Bound states of a waveguide junction with three leads

· · · · ← A → ·
· · · · · B · ·
· · · · · C D E
· F · · · G · ·
H I J K · L · ·
· · · M N O · ·
· · · · · P → ·

The lettered columns are 4, 3, 4, 4, 5, 4, 4 and 4 wide, and the rows, from the top, 5, 5, 5, 3, 3, 5 and 3 high. Each arrow continues its row or column to infinity. With hard walls, bound the eigenvalues λₙ of −∇² below the continuum.

Bounds are rounded outwards (lower ones down, upper ones up). Gaps and binding energies come from the printed numbers.

The leads are 3 and 5 wide, so the continuum's edge is π²/25 = 0.3947842. Hersch's method gives each shared border its own number p, and adds p∫ψ² over that border to the energy on one side and −p∫ψ² on the other, which changes nothing in total. Each piece then separates into intervals with these Robin coefficients at their ends (∞ at walls), and λ₁ is at least the lowest piece's level. The table gives each interval's two coefficients and its ground state, with rounded constants and coordinates measured within the piece, and adds up the exact levels, each rounded down.

piece | x ends: ground state | y ends: ground state | level ≥
A | (0.24, 0.24): cos(0.321x − 0.64) | (0.52, ∞): sin(0.479(5−y)) | 0.103 + 0.229 = 0.332
B | (∞, ∞): sin(πx/4) | (−0.08, −0.52): cosh(0.527y − 0.15) | 0.616 − 0.279 = 0.337
C | (∞, 0.25): sin(0.507x) | (0.52, 0.08): sin(0.274y + 0.48) | 0.257 + 0.075 = 0.332
D | (−0.25, 0.32): sinh(0.240(4−x) + 0.97) | (∞, ∞): sin(πy/5) | −0.058 + 0.394 = 0.336
E | (−0.32, ∞): sinh(0.236(4−x)) | (∞, ∞): sin(πy/5) | −0.056 + 0.394 = 0.338
F | (∞, ∞): sin(πx/3) | (−0.88, ∞): sinh(0.871(3−y)) | 1.096 − 0.758 = 0.338
G | (∞, ∞): sin(πx/4) | (0.45, −0.52): cosh(0.523y + 1.3) | 0.616 − 0.274 = 0.342
H | (∞, −0.87): sinh(0.868x) | (∞, ∞): sin(πy/3) | −0.754 + 1.096 = 0.342
I | (0.87, −0.56): sinh(0.551x + 0.75) | (∞, 0.88): sin(0.801y) | −0.304 + 0.641 = 0.337
J | (0.56, −0.87): cosh(0.870x + 0.76) | (∞, ∞): sin(πy/3) | −0.758 + 1.096 = 0.338
K | (0.87, ∞): sin(0.629(4−x)) | (−0.39, ∞): sinh(0.242(3−y)) | 0.395 − 0.059 = 0.336
L | (∞, ∞): sin(πx/4) | (−0.18, −0.45): cosh(0.532y − 0.35) | 0.616 − 0.283 = 0.333
M | (∞, −0.05): sin(0.358x) | (∞, 0.39): sin(0.456y) | 0.128 + 0.207 = 0.335
N | (0.05, −0.22): cosh(0.246x + 0.21) | (∞, ∞): sin(πy/5) | −0.061 + 0.394 = 0.333
O | (0.22, ∞): sin(0.497(4−x)) | (0.39, 0.18): cos(0.295y − 0.92) | 0.246 + 0.086 = 0.332
P | (∞, 0.87): sin(0.629x) | (∞, −0.39): sinh(0.242y) | 0.395 − 0.059 = 0.336

The lead at P, with p = −0.87, has π²/9 − 0.87² ≥ 0.339 and the leads at A, with p = −0.24, have π²/25 − 0.24² ≥ 0.337. So λ₁ ≥ 0.332.

Cutting off a lead 1.5 widths down with a Robin wall of coefficient κ leaves a tail that costs at least its threshold minus κ². So λₙ is at least the smaller of that and the cut region's n-th level, which finite elements bound by Lehmann–Goerisch. The same functions, with tails that decay at the rate κ, give upper bounds. Binding is the edge minus the upper bound.

n | widest lead's κ | lower | upper | binding/edge | gap/binding
1 | 0.1926 | 0.357647 | 0.357656 | 9.40% | 0.024%
2 | 0.08403 | 0.387699 | 0.387717 | 1.79% | 0.25%

Neumann cuts at the arrows' tails (Robin ones in narrower leads) leave level 3 at or above 0.3984, so exactly two levels lie below the edge. The maps give the trial probabilities in percent (uncertified), with the sign of ψ, or ± where both signs matter.

n = 1, with 45% in the leads:
 ·  ·  ·  ·  · 50  ·  ·
 ·  ·  ·  ·  ·  5  ·  ·
 ·  ·  ·  ·  · <1 <1 <1
 · <1  ·  ·  · <1  ·  ·
<1 <1 <1 <1  · <1  ·  ·
 ·  ·  · <1 <1 <1  ·  ·
 ·  ·  ·  ·  · <1  ·  ·

n = 2, with under 1% in the leads:
  ·   ·   ·   ·   ·  <1   ·   ·
  ·   ·   ·   ·   ·  <1   ·   ·
  ·   ·   ·   ·   ·  +1  +1  <1
  ·  <1   ·   ·   ·  <1   ·   ·
 <1  <1  <1  +1   ·  +3   ·   ·
  ·   ·   · +11 +44 +37   ·   ·
  ·   ·   ·   ·   ·  +2   ·   ·